Ground-state bootstrap of an anharmonic well in a magnetic field

A spinless particle of unit mass and charge moves in ℝ², with ħ = 1, in a uniform field B = 4 across the plane. H = ½(p − A)² + V, with A = ½B(−y, x) and
  V = 0.5x² + 0.1x⁴ − y² + y⁴ + 2x²y + x²y².
Bound the ground energy E₀ on both sides.

Bounds, including those on V and trial energies, are rounded outwards (lower ones down, upper ones up). Widths, growth factors and percentages come from the printed numbers, and keep two significant digits.

Expanded,
  H = 0.5p_x² + 0.5p_y² − 2xp_y + 2yp_x + 0.1x⁴ + x²y² + y⁴ + 2x²y + 2.5x² + y².
Means are averaged over the symmetry x → −x with complex conjugation. The equations of motion are
  i[H, x] = p_x + 2y
  i[H, y] = p_y − 2x
  i[H, p_x] = 2p_y − 0.4x³ − 2xy² − 4xy − 5x
  i[H, p_y] = −2p_x − 2x²y − 4y³ − 2x² − 2y
and stationarity gives
  O = x: ⟨p_x⟩ + 2⟨y⟩ = 0
  O = p_y: −2⟨p_x⟩ − 2⟨x²y⟩ − 4⟨y³⟩ − 2⟨x²⟩ − 2⟨y⟩ = 0
  O = xy: ⟨xp_y⟩ + ⟨yp_x⟩ − 2⟨x²⟩ + 2⟨y²⟩ = 0
  O = xp_x: ⟨p_x²⟩ + 2⟨xp_y⟩ + 2⟨yp_x⟩ − 0.4⟨x⁴⟩ − 2⟨x²y²⟩ − 4⟨x²y⟩ − 5⟨x²⟩ = 0
  O = yp_y: ⟨p_y²⟩ − 2⟨xp_y⟩ − 2⟨yp_x⟩ − 2⟨x²y²⟩ − 4⟨y⁴⟩ − 2⟨x²y⟩ − 2⟨y²⟩ = 0
No operator lowers the ground energy, so ⟨O†[H, O]⟩ ≥ 0:
  O = x − iy: −⟨xp_y⟩ + ⟨yp_x⟩ + 2⟨x²⟩ + 2⟨y²⟩ + 1 ≥ 0
  O = p_x + ip_y: −2⟨p_x²⟩ − 2⟨p_y²⟩ + 0.4⟨x³p_y⟩ − 2⟨x²yp_x⟩ + 2⟨xy²p_y⟩ − 4⟨y³p_x⟩ − 2⟨x²p_x⟩ + 4⟨xyp_y⟩ + 5⟨xp_y⟩ − 2⟨yp_x⟩ + 1.6⟨x²⟩ + 7⟨y²⟩ + 2⟨y⟩ + 3.5 ≥ 0
  O = p_x − ip_y: 2⟨p_x²⟩ + 2⟨p_y²⟩ − 0.4⟨x³p_y⟩ + 2⟨x²yp_x⟩ − 2⟨xy²p_y⟩ + 4⟨y³p_x⟩ + 2⟨x²p_x⟩ − 4⟨xyp_y⟩ − 5⟨xp_y⟩ + 2⟨yp_x⟩ + 1.6⟨x²⟩ + 7⟨y²⟩ + 2⟨y⟩ + 3.5 ≥ 0
  O = p_x − ix: −⟨p_x²⟩ + 2⟨xp_y⟩ − 2⟨yp_x⟩ − 0.4⟨x⁴⟩ − 2⟨x²y²⟩ − 4⟨x²y⟩ − 4.4⟨x²⟩ + ⟨y²⟩ + 2⟨y⟩ + 3 ≥ 0
  O = p_y − iy: −⟨p_y²⟩ + 2⟨xp_y⟩ − 2⟨yp_x⟩ − 2⟨x²y²⟩ − 4⟨y⁴⟩ − 2⟨x²y⟩ + ⟨x²⟩ + 4⟨y²⟩ + 1.5 ≥ 0
Products of x and p are Weyl-ordered.

The lowest Landau level and V ≥ −0.771, which a sum of squares proves, give E₀ ≥ 1.229. With mixed moments, H equals 1.56 + v†Gv, where the positive pivots of G's Gaussian elimination show that it is a sum of squares:
  v = (ip_y, p_x, y², ixy, x², y, ix, 1), G = [0.5, 0.4357, −0.298, 0, 0.04193, 0.9852, −1, 0.176; 0.4357, 0.5, 0, −0.3251, 0, 1, −1.155, 0; −0.298, 0, 1, −0.7021, 0.0409, 0, −0.017, −0.7123; 0, −0.3251, −0.7021, 0.9182, 0.0988, −0.3823, 0.7977, 0.4148; 0.04193, 0, 0.0409, 0.0988, 0.1, 0.2023, 0.0024, −0.0972; 0.9852, 1, 0, −0.3823, 0.2023, 2.4246, −2.304, −0.13545; −1, −1.155, −0.017, 0.7977, 0.0024, −2.304, 2.6944, 0.01; 0.176, 0, −0.7123, 0.4148, −0.0972, −0.13545, 0.01, 0.5802], pivots ≈ 0.50, 0.12, 0.26, 0.040, 0.0054, 0.0049, 0.0011, 0.023
So E₀ ≥ 1.56.

By themselves, squares O†O with O above weight 2 add nothing, since their leading terms can't cancel. They count in the rows that impose both ⟨O†O⟩ ≥ 0 and ⟨O†[H, O]⟩ ≥ 0. The weights are 1 for x and y and 2 for each momentum. The table has the least and greatest ⟨H⟩ that the constraints allow, for all O up to a weight, from exactly checked semidefinite duals. The width between them is relative to E₀ − min V ≈ 2.70.

constraints | free moments | lower | upper | width | seconds
squares only | 16 | 1.59 | none | — | 0.02
both, weight 2 | 13 | 1.59 | 2.30 | 0.26 | 0.03
both, weight 3 | 27 | 1.914 | 2.023 | 0.040 | 0.07
both, weight 4 | 43 | 1.92714 | 1.941 | 0.0051 | 0.4
both, weight 5 | 70 | 1.9274055 | 1.92755 | 5.4×10⁻⁵ | 2
both, weight 6 | 99 | 1.92740747 | 1.92740762 | 5.6×10⁻⁸ | 13

A trial state with 46 oscillator states a mode gives E₀ ≤ 1.92740749. With constraints left out at weight 4, each bound's distance from the opposite end of the best interval, [1.92740747, 1.92740749], grows by the factor in brackets:

restriction | lower | upper
momenta appear in no product | 1.842 (×320) | 2.25 (×24)
no product of two momenta | 1.9256 (×6.8) | 1.976 (×3.6)
no O above weight 2 mixes variables | 1.915 (×46) | 2.002 (×5.5)
⟨O†[H, O]⟩ ≥ 0 only to weight 3, stationarity kept | 1.915 (×46) | 2.019 (×6.7)
⟨O†O⟩ only to weight 3 | 1.9233 (×15) | 2.000 (×5.3)

With ⟨H⟩ at most the trial state's energy, the constraints bound other means, beside uncertified values.

mean of | certified at weight 4 | an optimum with squares only
L = xp_y − yp_x | [1.153, 1.189] | 4.09
x² + y² | [1.010, 1.027] | 2.48
y | [−0.5234, −0.5171] | −0.57
x² − y² | [0.163, 0.174] | 1.21
(x² + y²)² | [2.036, 2.087] | 7.05

The trial states (x + iy)ᵐ exp(−(x² + y²)/4v) have energies
  m = 0: 0.25/v + 3.5v + 4.3v² ≤ 2.115 at v = 0.22
  m = 1: 0.5/v − 2 + 7v + 12.9v² ≤ 2.416 at v = 0.2
At B = 0, weight 4 and a trial state put the ground energy in [0.80793, 0.80817], so the diamagnetic shift is in [1.119237, 1.119478]. Keeping the zero-field state adds B²⟨x² + y²⟩/8 ≈ 2.22, which is 98% above the shift's upper bound. In other fields, at weight 4:

B | E₀ | ⟨xp_y − yp_x⟩
2 | [1.1519, 1.1562] | [0.385, 0.402]
6 | [2.823, 2.843] | [2.84, 3.49]
8 | [3.743, 3.772] | [5.0, 6.7]